Proving the ground-state spin of a seven-site cluster with 12 bonds as a site energy varies

The seven sites have one orbital each, and the 12 bonds are 1–2–3–4–5–6, 1–3, 1–4, 1–5, 1–7, 2–5, 3–6 and 4–7. The Hamiltonian is H = −t Σ hᵢⱼ + U Σ nᵢ↑nᵢ↓, where hᵢⱼ = Σσ (c†ᵢσ cⱼσ + h.c.) hops along a bond. Here t = −1 and U = 6, so energies are in units of |t|.

Let H(λ) be this Hamiltonian with the energy of site 1 lowered by λ. E(S) is the finite model's lowest energy with four electrons and total spin S. Which spin is lowest at each point of 1 ≤ λ ≤ 3?

Lower bounds are rounded down, intervals where the spin is proved are rounded inwards, and those that contain a crossing outwards. Percentages come from the printed intervals.

Values on a grid prove nothing in between, but each E is a minimum of functions linear in λ, and so is concave. It therefore lies above the chord through any two lower bounds, between their points, and below the straight line ⟨H(λ)⟩ of any one trial state, whose slope is that state's occupation of the shifted sites, with a minus sign. The lower bounds below come from verified Cholesky factorizations (the numbers of multiplets are 196 for S = 0 and 210 for S = 1; 0.2 s in all), and the lines from the lowest state at each point, rounded upwards.

λ | E(0) ≥ | line above E(0) | E(1) ≥ | line above E(1) | other spins ≥
1 | −6.9748 | −6.0806 − 0.894λ | −7.0519 | −6.2619 − 0.7898λ | −5.5276
1.68 | −7.6039 | −5.9974 − 0.9561λ | −7.6056 | −6.1998 − 0.8367λ | −6.0562
1.8 | −7.7193 | −5.9778 − 0.9674λ | −7.7064 | −6.1874 − 0.8438λ | −6.1529
3 | −8.9556 | −5.6543 − 1.1004λ | −8.7571 | −6.042 − 0.905λ | −7.1618

The lines above E(0) from λ = 1.8 and 3 meet at λ ≈ 2.43233, at a height of −8.3308. The nearest rival chord, under E(1), is at −8.2601 there and clears both ends too, so S = 0 on that whole interval. Between λ = 1.68 and 1.8, the chord under E(0) minus the line −6.1998 − 0.8367λ above E(1) goes from 0.001556 to −0.01344, which gives S = 1 from 1.68 up to 1.692. Between λ = 1.8 and 1.68, the chord under E(1) minus the line −5.9778 − 0.9674λ above E(0) goes from 0.01272 to −0.002568, which gives S = 0 from 1.8 down to 1.701. The points were chosen one at a time, each near the middle of a long stretch that was still open. Using every interval's chords and the lines from its two ends, they decide this much:

point added | proved | share of the range left open
1 and 3 | S = 1 on (1, 1.38); S = 0 on (2.2, 3) | 41%
1.8 | S = 1 on (1, 1.649); S = 0 on (1.715, 3) | 3.3%
1.68 | S = 1 on (1, 1.692); S = 0 on (1.697, 3) | 0.25%

The triplet and the singlet cross somewhere in 1.692 ≤ λ ≤ 1.697. At λ = 1.68 their lines' slopes are −0.8367 and −0.9561, so raising λ favours the singlet.